Choosing N-representability conditions beyond P, Q and G: the valence electrons of GaAs at 5.10 Å

GaAs, with its nuclei 5.10 Å apart along z. We keep 8 electrons in 8 localized ROHF/def2-TZVP orbitals of the triplet, and freeze the other 56. Filled in the mean field: 1 = s(Ga), 2 = s(As), 3 = px(As). Half filled: 4 = py(As), 5 = pz(Ga). Empty: 6 = px(Ga), 7 = py(Ga), 8 = pz(As).

H = Σ h_pq E_pq + ½ Σ (pq|rs)(E_pq E_rs − δ_qr E_ps), where E_pq = a_p†a_q + b_p†b_q, and a and b annihilate up and down electrons. Our bounds are for this finite model, defined by these rounded integrals, with h_pq = h_qp, (pq|rs) = (qp|rs) = (rs|pq) and all others zero. Repulsion integrals under 2 were replaced by their mean field. All energies are in millihartree.
h11 = −1632, h22 = −2531, h33 = −2011, h44 = −2027, h55 = −1342, h66 = −1287, h77 = −1287, h88 = −2006, h12 = −2, h15 = −83, h18 = −14, h25 = 8, h28 = 41, h36 = 12, h47 = 12, h58 = 142
(11|11) = 369, (11|22) = 104, (11|33) = 102, (11|44) = 102, (11|55) = 296, (11|66) = 324, (11|77) = 324, (11|88) = 118, (22|22) = 449, (22|33) = 391, (22|44) = 396, (22|55) = 122, (22|66) = 101, (22|77) = 101, (22|88) = 383, (33|33) = 379, (33|44) = 340, (33|55) = 118, (33|66) = 100, (33|77) = 100, (33|88) = 331, (44|44) = 390, (44|55) = 118, (44|66) = 100, (44|77) = 100, (44|88) = 334, (55|55) = 275, (55|66) = 260, (55|77) = 260, (55|88) = 134, (66|66) = 317, (66|77) = 281, (66|88) = 113, (77|77) = 317, (77|88) = 113, (88|88) = 364
(15|15) = 59, (16|16) = 69, (17|17) = 69, (18|18) = 4, (23|23) = 84, (24|24) = 85, (25|25) = 3, (28|28) = 80, (34|34) = 21, (38|38) = 22, (48|48) = 21, (56|56) = 16, (57|57) = 16, (58|58) = 18, (67|67) = 18
(11|15) = −3, (11|18) = 7, (11|25) = 4, (11|28) = −13, (11|36) = 2, (11|58) = 44, (22|15) = 17, (22|25) = −6, (22|36) = −4, (22|47) = −3, (22|58) = −53, (33|15) = 16, (33|25) = −5, (33|36) = −4, (33|47) = −3, (33|58) = −44, (44|15) = 16, (44|25) = −5, (44|36) = −3, (44|47) = −3, (44|58) = −44, (55|15) = 3, (55|18) = 5, (55|25) = 4, (55|28) = −15, (55|58) = 33, (66|15) = −2, (66|18) = 6, (66|25) = 4, (66|28) = −12, (66|36) = 2, (66|58) = 35, (77|15) = −2, (77|18) = 6, (77|25) = 4, (77|28) = −12, (77|36) = 2, (77|58) = 35, (88|15) = 18, (88|25) = −3, (88|28) = −2, (88|36) = −3, (88|47) = −2, (88|58) = −47
(15|18) = 14, (15|28) = −4, (15|58) = −4, (16|23) = 2, (16|68) = 2, (17|24) = 2, (17|78) = 2, (24|45) = −2, (25|28) = −15, (35|38) = −4, (45|48) = −4, (56|68) = 4, (57|78) = 4

How cheaply can we bound the energy E of the lowest triplet to within 0.7? The variational 2-RDM (two-electron reduced density matrix) lower bound, or bootstrap, is a semidefinite program. Its unknowns are the one- and two-body moments (expectation values), and it minimizes ⟨H⟩ under conditions that the true state meets. The moments that it finds, the minimizer, need not be those of any state. They can be taken real, and averaged over spin rotations and the changes of orbitals' signs that leave H unchanged. For an open shell, averaging over rotations makes the program smaller but the bound weaker. We start with the sum rules ⟨N⟩ = 8, ⟨E_pq N⟩ = 8⟨E_pq⟩ and ⟨S²⟩ = 2, and with ⟨O†O⟩ ≥ 0 for every O that removes two electrons (the P condition), adds two (Q) or moves one (G). At each step we try further conditions, going on to larger ones, up to a limit, if none gains much. We shortlist them by their results, and from that list keep the cheapest that meets the target, or else the cheapest that gains at least nine tenths as much as the best.

For orbital 1, say, α1 = a1†a1, β1 = b1†b1, α1′ = 1 − α1, n1 = E11, m1 = 2 − n1, q1 = n1 − 1, S1 is its spin, and z1, s1 and d1 project on zero, single and double occupation. A configuration lists the number of electrons in each orbital. The upper bound comes from a truncated configuration-interaction (CI) trial state, here CI in the configurations 22111001, 22112000, 02111201, 02111021, 22110002, 02112020, 02112200 and 02112002, at −9700.33. Its main configurations, with their weights rounded down, are 22111001 88.5%, 22112000 8.3%, 02111201 1.0%, 02111021 1.0%, 22110002 0.74%, 02112200 0.10%. We build several such states with the help of full CI, which is affordable here, and pick one with a small error. Full CI also guides the search, by showing how much is left to gain. Numbers are computed in floating point unless they are called proved. Proved bounds are rounded outwards. Unproved energies and gains can be off by 1 in their last digit, as we round them so that they add up. Working uses the printed numbers, an expectation value given without working uses the unrounded moments, and a 0 may be a small number rounded.

Step 1. P, Q and G give −9707.26, which leaves a gap of 6.93. We show a few of the moments, rounded, in units of 10⁻⁴. We mostly pick ones that differ a lot from the trial state's, or that a test below depends on.
moment | meaning | trial state | minimizer
q5 | excess electrons in pz(Ga) | 780 | −1258
s5 | pz(Ga) singly occupied | 9071 | 7300
z1 | s(Ga) empty | 240 | 387
S1·S5 | spin correlation of s(Ga) and pz(Ga) | 0 | 141
S5·S8 | spin correlation of pz(Ga) and pz(As) | −3726 | −4980
E85 | an electron from pz(Ga) to pz(As) | −2262 | −3183
E51² | a pair from s(Ga) to pz(Ga) | 21 | −602
Against the trial state, the minimizer changes the terms of H that move no electrons by +20.1. Among the others, it saves most on moving an electron from pz(Ga) to pz(As) (−17.1).

To find the numbered tests, we scan thousands of simple inequalities at the minimizer, and pick a few that it breaks, favouring short ones with a large estimated gain.

(1) The spin of pz(Ga) can couple to s(Ga) only while that holds one electron, and S1·S5 is −¾ in a singlet and ¼ in a triplet. So S1·S5 ≤ ¼ s1.
⟨¼ s1 − S1·S5⟩ = ¼(19) − 141 ≈ −136, which is impossible. The trial state gives 0.

(2) The spin of pz(Ga) can't pair fully with px(As), py(As) and pz(As) at once. They have spin j ≤ 3/2, and its product with a spin ½ is at least −(j + 1)/2. So S5·(S3 + S4 + S8) ≥ −(5/4) s5.
⟨(5/4) s5 + S3·S5 + S4·S5 + S5·S8⟩ = (5/4)(7300) + (−3554) + (−3166) + (−4980) = −2575, which is impossible. The trial state gives 0.5.

Erdahl's T1 condition is ⟨O†O + OO†⟩ ≥ 0 for any sum O of products of three annihilators. The three-body terms cancel. T2 is like T1, but for products of a creator followed by two annihilators. Braces limit O to some orbitals. Three sets in braces give the orbitals for each of O's three factors. Doublet or quartet limits O to that spin. We can ask that a few orbitals have a positive reduced density matrix, with only the electron numbers and spins that the other orbitals can complete. Its higher moments are new unknowns, shared with any other condition on those orbitals.
A condition's cost is its number of Lagrange multipliers: one for an equation or inequality, and r(r + 1)/2 for each spin block with r rows, which makes 6304 for P, Q and G. Its least eigenvalue is that of its matrix at the current minimizer, in the moments' units, with a row for each distinct product of operators. Its gain is the rise in the bound when we add it and solve again. A density matrix has a row for each allowed state. Higher moments are chosen to make the least eigenvalue as large as possible, even where kept conditions share them.
To search for good orbitals for a type of condition, we estimate the gains of many choices, solve with up to three of the most promising, and list the best. Other candidates may just take the orbitals of a numbered test. In all we solve with 11 conditions, and list 8.
condition | cost | least eigenvalue | gain
(1) alone | 1 | – | 0.55
(2) alone | 1 | – | 0.39
(1) for every choice of orbitals | 56 | – | 1.90
quartet T2 on {1,2,5,8} | 300 | −216 | 0.47
density matrices of {1,5,6}, {1,5,7} and {1,5,8} | 315 | −22 | 2.92
T1 on {1,5}{1,6,8}{5,7,8} | 396 | −245 | 1.87
T2 on {1,3,4,8}†{1,5}{5,8} | 484 | −334 | 1.13
T1 on {1,5,6,7,8} | 875 | −247 | 1.97
We keep the density matrices of {1,5,6}, {1,5,7} and {1,5,8}, and the gap falls to 4.01.

Step 2.
moment | meaning | trial state | minimizer
q4 | excess electrons in py(As) | 0 | 55
q5 | excess electrons in pz(Ga) | 780 | −470
m1q4 | holes in s(Ga) times excess electrons in py(As) | 0 | −114
S5·S8 | spin correlation of pz(Ga) and pz(As) | −3726 | −5574
E85 | an electron from pz(Ga) to pz(As) | −2262 | −3177

(3) An odd number of electrons in s(Ga) leaves a net spin. With Y = m1 + 2 q4 − 1 and T = S1 − 2 S2, Y + 2Tz is odd, so its square is at least 1, and averaging over rotations gives 3Y² + 4T² ≥ 3.
⟨Y²⟩ = ⟨5 − m1 − 4 q4 + 2 z1 − 4 s4 + 4 m1q4⟩ = 50000 − 615 − 4(55) + 2(306) − 4(9937) + 4(−114) = 9573
⟨T²⟩ = ⟨¾ s1 + 3 s2 − 4 S1·S2⟩ = ¾(4) + 3(1) − 4(0) = 6
⟨3Y² + 4T² − 3⟩ = 3(9573) + 4(6) − 30000 = −1257, which is impossible. The trial state gives 0.

(4) This tests the spins and occupations of px(As), pz(Ga) and pz(As) with the T2 operators u = b5†a5a8, v = b3†a3a8 and w = b4†a4a8, writing (u,v) for ⟨u†v + vu†⟩.
(u,u) = ⟨α5β5′α8 + α5′β5α8′⟩ = ⟨½ s5 + ⅔ S5·S8⟩ = ½(7887) + ⅔(−5574) = 227.5
(v,v) = ⟨α3β3′α8 + α3′β3α8′⟩ = ⟨½ s3 + ⅔ S3·S8⟩ = ½(9902) + ⅔(2249) ≈ 6450
(w,w) = ⟨α4β4′α8 + α4′β4α8′⟩ = ⟨½ s4 + ⅔ S4·S8⟩ = ½(9937) + ⅔(2297) ≈ 6500
(u,v) = ⟨−a3†b5†b3a5⟩ = ⟨⅔ S3·S5⟩ = ⅔(−3210) = −2140
(u,w) = ⟨−a4†b5†b4a5⟩ = ⟨⅔ S4·S5⟩ = ⅔(−2633) ≈ −1755
(v,w) = ⟨−a3†b4†b3a4⟩ = ⟨⅔ S3·S4⟩ = ⅔(2478) = 1652
For O = 4u + v + w, (O,O) = 16(227.5) + 6450 + 6500 + 8(−2140) + 8(−1755) + 2(1652) = −11266, which is impossible. The trial state gives 8579. Mixing in 11266/19845 ≈ 57% of the trial state would repair it, so alone it can close at most that much of the gap.

(5) W = 2 S5·S8 + S3·S5 vanishes unless pz(Ga) has an unpaired electron. If only orbital 8 has one too, W ≥ −3/2, and if only 3 has, W ≥ −¾. If both have, W is ¾ in the quartet and −¾ ± ½√3 in the doublets. So, rounding down, W ≥ −(13/8) s5.
⟨(13/8) s5 + 2 S5·S8 + S3·S5⟩ = (13/8)(7887) + 2(−5574) + (−3210) ≈ −1542, which is impossible. The trial state gives 3482. So alone it can close at most 1542/5024 ≈ 31% of the gap.

We solve with 15 conditions, and list 11.
condition | cost | least eigenvalue | gain
(3) alone | 1 | – | 0.01
(5) alone | 1 | – | 0.06
(4) alone | 1 | – | 0.28
density matrix of {3,5,8} | 105 | −39 | 0.62
T2 on {3,4,5}†{8}{3,4,5} | 216 | −651 | 0.35
quartet T2 on {3,4,5,8} | 300 | −714 | 0.31
(5) for every choice of orbitals | 336 | – | 0.10
T1 on {3,5}{3,4,8}{3,5,6,7,8} | 846 | −388 | 1.01
T1 on {1,5,6,7,8} | 875 | −92 | 0.29
T2 on {3,4,5,8}†{4,8}{3,4,5} | 1200 | −714 | 0.77
quartet T1 | 1596 | −100 | 0.30
We keep T1 on {3,5}{3,4,8}{3,5,6,7,8}, and the gap falls to 3.00.

Step 3.
moment | meaning | trial state | minimizer
q3 | excess electrons in px(As) | 0 | 257
q5 | excess electrons in pz(Ga) | 780 | −952
s5 | pz(Ga) singly occupied | 9071 | 7573
q3q4 | excess electrons in px(As) times excess electrons in py(As) | 0 | −142
E85 | an electron from pz(Ga) to pz(As) | −2262 | −2754

(6) X = q3 + q4, the electrons in px(As) and py(As) less 2, takes integer values, so X² ≥ X.
⟨X⟩ = ⟨q3 + q4⟩ = 257 + 175 = 432
⟨X²⟩ = ⟨2 − s3 − s4 + 2 q3q4⟩ = 20000 − 9729 − 9821 + 2(−142) = 166
⟨½X(X − 1)⟩ = ½(166) − ½(432) = −133, which is impossible. The trial state gives 0.

We solve with 9 conditions, and list 7.
condition | cost | least eigenvalue | gain
(6) alone | 1 | – | 0.13
density matrix of {3,4} | 15 | −17 | 0.13
density matrices of {1,2,4}, {1,3,4}, {1,4,7} and {1,4,8} | 420 | −9.2 | 0.33
T1 on {1,4}{5,8}{4,5,6,7} | 484 | −137 | 0.14
T2 on {1,4}†{1,3,5}{3,4,8} | 731 | −103 | 0.10
density matrix of {3,4,5,8} | 943 | −12 | 1.22
quartet T1 | 1596 | −46 | 0.11
We keep the density matrix of {3,4,5,8}, and the gap falls to 1.78.

Step 4.
moment | meaning | trial state | minimizer
d6 | px(Ga) doubly occupied | 119 | 142
S6·S8 | spin correlation of px(Ga) and pz(As) | 0 | −220
S7·S8 | spin correlation of py(Ga) and pz(As) | 0 | −205
E85 | an electron from pz(Ga) to pz(As) | −2262 | −2249
E61² | a pair from s(Ga) to px(Ga) | −2150 | −2311
Against the trial state, the minimizer changes the terms of H that move no electrons by +4.16. Among the others, it saves most on moving an electron from pz(Ga) to pz(As) (−1.51), then a pair from s(Ga) to px(Ga) (−1.11), then a pair from s(Ga) to py(Ga) (−1.09).

(7) The spin of pz(As) can couple to px(Ga) only while that holds one electron. So S6·S8 ≥ −¾ s6.
⟨¾ s6 + S6·S8⟩ = ¾(123) + (−220) ≈ −128, which is impossible. The trial state gives 0.

We solve with 10 conditions, and list 7.
condition | cost | least eigenvalue | gain
density matrix of {6,8} | 15 | −21 | 0.03
T2 on {4,6,7}†{5,8}{6,7} | 378 | −140 | 0.16
density matrices of {1,2,4}, {1,3,4}, {1,4,7} and {1,4,8} | 420 | −7.1 | 0.08
density matrices of {1,6,8}, {5,6,8}, {5,7,8} and {6,7,8} | 420 | −9.1 | 0.37
density matrix of {5,6,7,8} | 943 | −2.4 | 0.36
T1 on {1,4,8}{3,6,7}{5,6,8} | 1407 | −38 | 0.12
quartet T1 | 1596 | −27 | 0.03
We keep the density matrices of {1,6,8}, {5,6,8}, {5,7,8} and {6,7,8}, and the gap falls to 1.41.

Step 5.
moment | meaning | trial state | minimizer
m1n7 | holes in s(Ga) times electrons in py(Ga) | 477 | 573
m1q4 | holes in s(Ga) times excess electrons in py(As) | 0 | −62
S3·S6 | spin correlation of px(As) and px(Ga) | 0 | −96
S3·S7 | spin correlation of px(As) and py(Ga) | 0 | −53
E85 | an electron from pz(Ga) to pz(As) | −2262 | −2234

(8) This tests the amplitude for moving an electron from s(Ga) to pz(Ga) with the T2 operators u = b1†a4b4 and v = b5†a4b4.
(u,u) = ⟨β1′α4β4 + β1α4′β4′⟩ = ⟨½ − ½ q4 − ½ s4 + ½ m1q4⟩ = 5000 − ½(8) − ½(9988) + ½(−62) = −29, which is already impossible
(v,v) = ⟨α4β4β5′ + α4′β4′β5⟩ = ⟨½ − ½ s4 − ½ q4q5⟩ = 5000 − ½(9988) − ½(−4) = 8
(u,v) = ⟨b5†b1 − b5†b1α4 − b5†b1β4⟩ = ⟨−½ E51q4⟩ = −½(21) = −10.5
For O = 2u + v, (O,O) = 4(−29) + 8 + 4(−10.5) = −150, which is impossible. The trial state gives 0.

(9) An odd number of electrons in s(Ga), s(As), px(Ga) and py(Ga) leaves a net spin. With Y = m1 − m2 − n6 − n7 + 1 and T = S1 − S2 + S6 − S7, Y + 2Tz is odd, so 3Y² + 4T² ≥ 3.
⟨Y²⟩ = ⟨1 + 3 m1 − m2 − n6 − n7 + 2 z1 + 2 z2 + 2 d6 + 2 d7 − 2 m1m2 − 2 m1n6 − 2 m1n7 + 2 m2n6 + 2 m2n7 + 2 n6n7⟩ = 10000 + 3(537) − 13 − 345 − 357 + 2(267) + 2(6) + 2(137) + 2(136) − 2(17) − 2(566) − 2(573) + 2(5) + 2(5) + 2(72) = 9840
⟨T²⟩ = ⟨¾ s1 + ¾ s2 + ¾ s6 + ¾ s7 − 2 S1·S2 + 2 S1·S6 − 2 S1·S7 − 2 S2·S6 + 2 S2·S7 − 2 S6·S7⟩ = ¾(4) + ¾(1) + ¾(70) + ¾(84) − 2(0) + 2(0) − 2(1) − 2(0) + 2(0) − 2(18) ≈ 81
⟨3Y² + 4T² − 3⟩ = 3(9840) + 4(81) − 30000 = −156, which is impossible. The trial state gives 37. So alone it can close at most 156/193 ≈ 81% of the gap.

T2′ extends T2 by letting each of its two squares add its own single annihilators, on any of the same orbitals, to O.
We solve with 26 conditions, and list 12. From a long list like this one we also drop some at random, but never the best of all.
condition | cost | least eigenvalue | gain
(9) alone | 1 | – | 0.02
T2 on {1,5}†{4}{4} | 3 | −32 | 0.02
(8) with any coefficients | 3 | −32 | 0.02
density matrix of {2,4,8} | 105 | −0.40 | 0.05
density matrix of {1,6,7,8} | 943 | −0.34 | 0.19
density matrix of {5,6,7,8} | 943 | 0 | 0.01
quartet T1 | 1596 | −26 | 0.01
T2 on {1,2,5,7,8}†{2,4}{1,4,7} | 1865 | −65 | 0.10
T2′ on {1,2,5}†{2,3,4,5}{1,3,4,6,8} | 8829 | −74 | 0.15
T2′ on {1,5,6,7,8} | 10455 | −25 | 0.57
all of T1 | 15792 | −47 | 0.19
T2′ on {1,2,5,6,7}†{2,3,4,6}{1,3,4,7,8} | 22961 | −71 | 0.17
The last addition has cut the gain of the density matrix of {5,6,7,8} from 0.36 to 0.01. We keep T2′ on {1,5,6,7,8}, and the gap falls to 0.84.

Step 6.
moment | meaning | trial state | minimizer
q4 | excess electrons in py(As) | 0 | 5
m1q4 | holes in s(Ga) times excess electrons in py(As) | 0 | −42
S3·S6 | spin correlation of px(As) and px(Ga) | 0 | −61
S4·S6 | spin correlation of py(As) and px(Ga) | 0 | −58
E85 | an electron from pz(Ga) to pz(As) | −2262 | −2208

(10) An orbital that is empty or doubly occupied acts as a spin ½ (Anderson's pseudospin), which adding a pair flips. W = ¼[(n1 − 1)(n4 − 1) + (E14² + E41²)] is a product of the pseudospins of s(Ga) and py(As). It is ¼ or −¾ if neither is singly occupied, and otherwise 0. So W ≤ ¼(1 − s4).
⟨¼(1 − s4) − W⟩ = ⟨¼ − ¼ q4 − ¼ s4 + ¼ m1q4 − ½ E41²⟩ = 2500 − ¼(5) − ¼(9992) + ¼(−42) − ½(0) = −9.75, which is impossible. The trial state gives 0.

We solve with 11 conditions, and list 9.
condition | cost | least eigenvalue | gain
density matrix of {1,4} | 15 | −7.6 | 0.00
(10) for every choice of orbitals | 56 | – | 0.00
density matrix of {1,2,5,8} | 943 | −0.23 | 0.15
density matrix of {1,6,7,8} | 943 | −0.04 | 0.01
quartet T1 | 1596 | −11 | 0.01
quartet T2 on {1,2,3,5,6,8} | 4095 | −30 | 0.06
all of T1 | 15792 | −37 | 0.06
quartet T2 | 25200 | −30 | 0.08
T2′ on {2,3,4,6,7}†{2,3,4,8}{1,4,5,6,7,8} | 33531 | −58 | 0.12
We keep the density matrix of {1,2,5,8}, and the gap falls to 0.69.

These six additions cost 13922, and meet the target. Leaving out each addition in turn would lose 0.27, 0.16, 0.80, 0.04, 0.54 and 0.15. For comparison, P, Q and G would leave 3.83 with all of T1 at a cost of 15792, or 1.35 with all of T2′ at a cost of 164856.

For the member of the multiplet with Sz = S, which S₊ annihilates, instead of the average over rotations, P, Q and G alone would cost 18200 and leave an energy gap of 4.28.

For the conditions that we kept, the Lagrange multipliers write H as a constant plus terms with nonnegative expectation values (a sum-of-squares certificate, too long to print). Rounding them and the trial state, checking in exact arithmetic and rounding the result outwards proves −9701.03 ≤ E ≤ −9700.33.
Evaluating the certificate in the trial state shows where the remaining gap is, rounded so as to add up: 0.02 in P, 0.03 in Q, 0.24 in G, 0.04 in the density matrices of {1,5,6}, {1,5,7} and {1,5,8}, 0.07 in T1 on {3,5}{3,4,8}{3,5,6,7,8}, 0.01 in the density matrix of {3,4,5,8}, 0.16 in T2′ on {1,5,6,7,8} and 0.12 in the density matrix of {1,2,5,8}. The other condition has under 0.01. Full CI gives −9700.75, so 0.42 of the gap is the trial state's own error.